Exactly solvable pieces for the spin-1/2 Heisenberg model on a modulated face-centred cubic lattice, J = (1, 1/3, 1/2, 1/3)

Spins 1/2 sit on an infinite face-centred cubic lattice with a periodic pattern of couplings. Its 3D cell has two sites (A, B), and B(1,1,0) is B shifted by (1,1,0) cells. Each cell's twelve bonds form four classes of equivalent bonds:
class 1, J₁ = 1: A–B, A–B(1,1,0), A–B(1,0,1), A–B(0,1,1) (making separate nets)
class 2, J₂ = 1/3: A–A(1,0,0), A–A(0,1,0) (making sheets)
class 3, J₃ = 1/2: A–B(1,0,0), A–B(0,1,0), A–B(0,0,1), A–B(1,1,1) (making separate nets)
class 4, J₄ = 1/3: B–B(1,0,0), B–B(0,1,0) (making sheets)
At these couplings classes 2 and 4 are also equivalent to each other, but only symmetries that keep each class are used.
H = Σ J Sᵢ·Sⱼ counts each bond once, with ħ = 1. Bound the ground-state energy per site, e.

Decimal bounds are rounded outwards (lower ones down, upper ones up). Gaps and percentages come from the printed numbers.

Let cₖ be the mean of ⟨S·S⟩ over class k. The classes have 2, 1, 2 and 1 bonds per site, so e = 2c₁ + (1/3)c₂ + c₃ + (1/3)c₄. An operator inequality on a small piece, averaged over its symmetry copies, constrains c₁, c₂, c₃ and c₄ in any state. Minimizing e under such constraints gives a lower bound. A piece's sites are numbered as listed, and a sum of spins shares its letter with its quantum number.

Single bonds allow −3/4 ≤ c₁, c₂, c₃, c₄ ≤ 1/4, so e ≥ −11/4, with the optimum c = (−3/4, −3/4, −3/4, −3/4).

Stars.
(a) On the four-arm star {A, B, B(1,1,0), B(1,0,1), B(0,1,1)}, K = S₂+S₃+S₄+S₅ and T = S₁+K give S₁·K = (1/2)T(T+1) − (1/2)K(K+1) − 3/8, with minimum −3/2 at (K, T) = (2, 3/2) (next −1 at (1, 1/2), then 0 at (0, 1/2)). Its four bonds of class 1 give 4c₁ ≥ −3/2, which the last optimum's −3 violates.
(b) On the eight-arm star {A, B, A(1,0,0), A(−1,0,0), A(0,1,0), A(0,−1,0), B(1,1,0), B(1,0,1), B(0,1,1)}, K = S₂+…+S₉ and T = S₁+K give S₁·K = (1/2)T(T+1) − (1/2)K(K+1) − 3/8, with minimum −5/2 at (K, T) = (4, 7/2) (next −2 at (3, 5/2), then −3/2 at (2, 3/2)). Its bonds 1–2, 1–7, 1–8, 1–9 (class 1) and 1–3, 1–4, 1–5, 1–6 (class 2) give 4c₁ + 4c₂ ≥ −5/2, which the last optimum's −6 violates.
(c) The eight-arm star {A, B, B(1,0,0), B(0,1,0), B(0,0,1), B(1,1,0), B(1,0,1), B(0,1,1), B(1,1,1)} has the levels of (b). Its bonds 1–2, 1–6, 1–7, 1–8 (class 1) and 1–3, 1–4, 1–5, 1–9 (class 3) give 4c₁ + 4c₃ ≥ −5/2, which the last optimum's −6 violates.
(d) The eight-arm star {B, A, B(1,0,0), B(−1,0,0), B(0,1,0), B(0,−1,0), A(−1,−1,0), A(−1,0,−1), A(0,−1,−1)} has the levels of (b). Its bonds 1–2, 1–7, 1–8, 1–9 (class 1) and 1–3, 1–4, 1–5, 1–6 (class 4) give 4c₁ + 4c₄ ≥ −5/2, which the last optimum's −6 violates.
By (a), (b), (c) and (d), e = (1/12)(4c₁) + (1/12)(4c₁ + 4c₂) + (1/4)(4c₁ + 4c₃) + (1/12)(4c₁ + 4c₄) ≥ −1/8 − 5/24 − 5/8 − 5/24 = −7/6, now at c = (−3/8, −1/4, −1/4, −1/4).

Simplices.
(e) On the triangle {A, B, A(0,−1,0)}, T = S₁+S₂+S₃ gives S₁·S₂ + S₁·S₃ + S₂·S₃ = (1/2)T(T+1) − 9/8, with minimum −3/4 at T = 1/2 (next 3/4 at 3/2). Its bonds 1–2 (class 1), 1–3 (class 2) and 2–3 (class 3) give c₁ + c₂ + c₃ ≥ −3/4, which the last optimum's −7/8 violates.
(f) The triangle {A, B, B(1,0,0)} has the levels of (e). Its bonds 1–2 (class 1), 1–3 (class 3) and 2–3 (class 4) give c₁ + c₃ + c₄ ≥ −3/4, which the last optimum's −7/8 violates.
By (a), (c), (e) and (f), e = (1/4)(4c₁) + (1/12)(4c₁ + 4c₃) + (1/3)(c₁ + c₂ + c₃) + (1/3)(c₁ + c₃ + c₄) ≥ −3/8 − 5/24 − 1/4 − 1/4 = −13/12, now at c = (−3/8, −1/8, −1/4, −1/8).

Complete multipartite pieces.
(g) On the square pyramid {A, B, B(0,0,1), A(−1,0,0), A(0,−1,0)}, K = S₂+S₃, L = S₄+S₅ and T = S₁+K+L give S₁·K + S₁·L + K·L = (1/2)T(T+1) − (1/2)L(L+1) − (1/2)K(K+1) − 3/8, with minimum −2 at (K, L, T) = (1, 1, 1/2) (next −1 at (0, 1, 1/2)), up to swapping like groups of sites. Its bonds 1–2, 3–4, 3–5 (class 1), 1–4, 1–5 (class 2) and 1–3, 2–4, 2–5 (class 3) give 3c₁ + 2c₂ + 3c₃ ≥ −2, which the last optimum's −17/8 violates.
(h) The square pyramid {B, A, A(0,0,−1), B(1,0,0), B(0,1,0)} has the levels of (g). Its bonds 1–2, 3–4, 3–5 (class 1), 1–3, 2–4, 2–5 (class 3) and 1–4, 1–5 (class 4) give 3c₁ + 3c₃ + 2c₄ ≥ −2, which the last optimum's −17/8 violates.
By (a), (g) and (h), e = (1/4)(4c₁) + (1/6)(3c₁ + 2c₂ + 3c₃) + (1/6)(3c₁ + 3c₃ + 2c₄) ≥ −3/8 − 1/3 − 1/3 = −25/24, now at c = (−3/8, −1/4, −1/8, −1/4).

Pieces with weighted inner bonds.
(i) On the four-triangle windmill {A, B, A(0,−1,0), A(1,0,0), B(1,0,1), A(−1,0,0), B(0,1,1), A(0,1,0), B(1,1,0)}, K = S₂+S₃, L = S₄+S₅, M = S₆+S₇, N = S₈+S₉, P = K+L+M+N and T = S₁+P give 2S₁·P + S₈·S₉ + S₆·S₇ + S₄·S₅ + S₂·S₃ = T(T+1) − P(P+1) + (1/2)N(N+1) + (1/2)M(M+1) + (1/2)L(L+1) + (1/2)K(K+1) − 15/4, with minimum −4 at (K, L, M, N, P, T) = (0, 0, 0, 1, 1, 1/2), (0, 0, 1, 1, 2, 3/2), (0, 1, 1, 1, 3, 5/2) and (1, 1, 1, 1, 4, 7/2) (next −3), up to swapping like groups of sites. Its four class-1, four class-2 and four class-3 bonds, counted with their weights, give 8c₁ + 8c₂ + 4c₃ ≥ −4, which the last optimum's −11/2 violates.
(j) The four-triangle windmill {A, B, B(0,1,0), B(1,0,0), B(1,1,0), B(0,0,1), B(0,1,1), B(1,0,1), B(1,1,1)} has the levels of (i). Its four class-1, four class-3 and four class-4 bonds, counted with their weights, give 8c₁ + 8c₃ + 4c₄ ≥ −4, which the last optimum's −5 violates.
(k) The four-triangle windmill {B, A, A(0,−1,0), A(−1,0,0), A(−1,−1,0), A(0,0,−1), A(0,−1,−1), A(−1,0,−1), A(−1,−1,−1)} has the levels of (i). Its four class-1, four class-2 and four class-3 bonds, counted with their weights, give 8c₁ + 4c₂ + 8c₃ ≥ −4, which the last optimum's −5 violates.
By (a), (i), (j) and (k), e = (2/9)(4c₁) + (1/36)(8c₁ + 8c₂ + 4c₃) + (1/12)(8c₁ + 8c₃ + 4c₄) + (1/36)(8c₁ + 4c₂ + 8c₃) ≥ −1/3 − 1/9 − 1/3 − 1/9 = −8/9, now at c = (−3/8, −1/12, −1/12, −1/12).

Trial states give upper bounds.
Put B down and A up in every cell. Then 4 of 4, 0 of 2, 4 of 4 and 0 of 2 bonds are antiparallel, so c = (−1/4, 1/4, −1/4, 1/4) and e ≤ −7/12 < −0.5833.
On each antiparallel bond of class 1, with i up and j down, now apply exp(−2iθ SˣᵢSʸⱼ), and write s = sin θ, u = cos θ. These gates commute, and a partner of spin S shortens a site's mean spin by u^(2S). Summing 2S over a site's partners gives m = 4. With g = uᵐ⁻¹, a gated bond's ⟨S·S⟩ is multiplied by gᵢgⱼ + s(gᵢ + gⱼ), and any other's by u^(2S) for each partner that its ends don't share:
  c₁ = −(1/4)u⁶ − (1/2)su³
  c₂ = (1/4)u⁸
  c₃ = −(1/4)u⁸
  c₄ = (1/4)u⁸
At s = 0.23, c ≈ (−0.3184, 0.2012, −0.2012, 0.2012) and e ≤ −0.7038.

Each row keeps the pieces above it, except in the last column. Gaps run from the exact fractions above to the −0.7038 of the gated state, relative to its magnitude.
pieces added | inequalities kept for these pieces (the strongest for each left side) | e ≥ | gap | e ≥ from these and single bonds
single bonds | 8 | −2.7500 | 291% | −2.7500
stars | 37 | −1.1667 | 66% | −1.1667
simplices | 3 | −1.0834 | 54% | −1.5834
complete multipartite pieces | 23 | −1.0417 | 48% | −1.4167
pieces with weighted inner bonds | 355 | −0.8889 | 26% | −0.9216
The last column also rests on:
  9c₁ + 3c₃ + 2c₄ ≥ −4, from weights 3 (1–2, 1–3, 1–4, 1–5) and 1 (3–4, 3–5) on the 5-site piece {A, B(1,0,1), B(1,0,0), B, B(1,1,0)}
  for simplices, e = c₁ + (1/3)(−c₂) + (2/3)(c₁ + c₂ + c₃) + (1/3)(c₁ + c₃ + c₄) ≥ −3/4 − 1/12 − 1/2 − 1/4 = −19/12
  for complete multipartite pieces, e = c₁ + (1/6)(3c₁ + 2c₂ + 3c₃) + (1/6)(3c₁ + 3c₃ + 2c₄) ≥ −3/4 − 1/3 − 1/3 = −17/12
  for pieces with weighted inner bonds, e = (8/51)(9c₁ + 3c₃ + 2c₄) + (1/68)(8c₁ + 8c₂ + 4c₃) + (1/204)(8c₁ + 8c₃ + 4c₄) + (11/204)(8c₁ + 4c₂ + 8c₃) ≥ −32/51 − 1/17 − 1/51 − 11/51 = −47/51
Of the inequalities kept in all rows together, 406 aren't printed above, as no bound in the table needs them.

So −0.8889 ≤ e ≤ −0.7038. The gated state leaves slack 0.2264 in (a), 2.2576 in (i), 0.6480 in (j) and 0.6480 in (k). Multiplied by 2/9, 1/36, 1/12 and 1/36, that is 27%, 34%, 29% and 10% of the gap of 0.1851. With e ≤ −0.7038, single bonds and the lettered inequalities force −0.375 ≤ c₁ ≤ −0.166; c₂ ≥ −0.266; −0.380 ≤ c₃ ≤ 0.206; c₄ ≥ −0.437.

Varying J₄ alone also uses:
  4c₂ ≥ −3/2, from equal weights on the four-arm star {A, A(1,0,0), A(−1,0,0), A(0,1,0), A(0,−1,0)}
  8c₁ + 4c₃ + 8c₄ ≥ −4, from weights 2 (1–2, 1–3, 1–4, 1–5, 1–6, 1–7, 1–8, 1–9) and 1 (2–3, 4–5, 6–7, 8–9) on the four-triangle windmill {B, A, B(0,1,0), B(1,0,0), A(0,−1,−1), B(−1,0,0), A(−1,0,−1), B(0,−1,0), A(−1,−1,0)}
The bound is then a broken line:
J₄ | optimal c | e ≥
0 to 1/6 | (−3/8, 1/4, −1/4, 1/4) | −11/12 + (1/4)J₄
1/6 to 5/3 | (−3/8, −1/12, −1/12, −1/12) | −31/36 − (1/12)J₄
5/3 to 2 | (−1/12, −3/8, −1/12, −3/8) | −3/8 − (3/8)J₄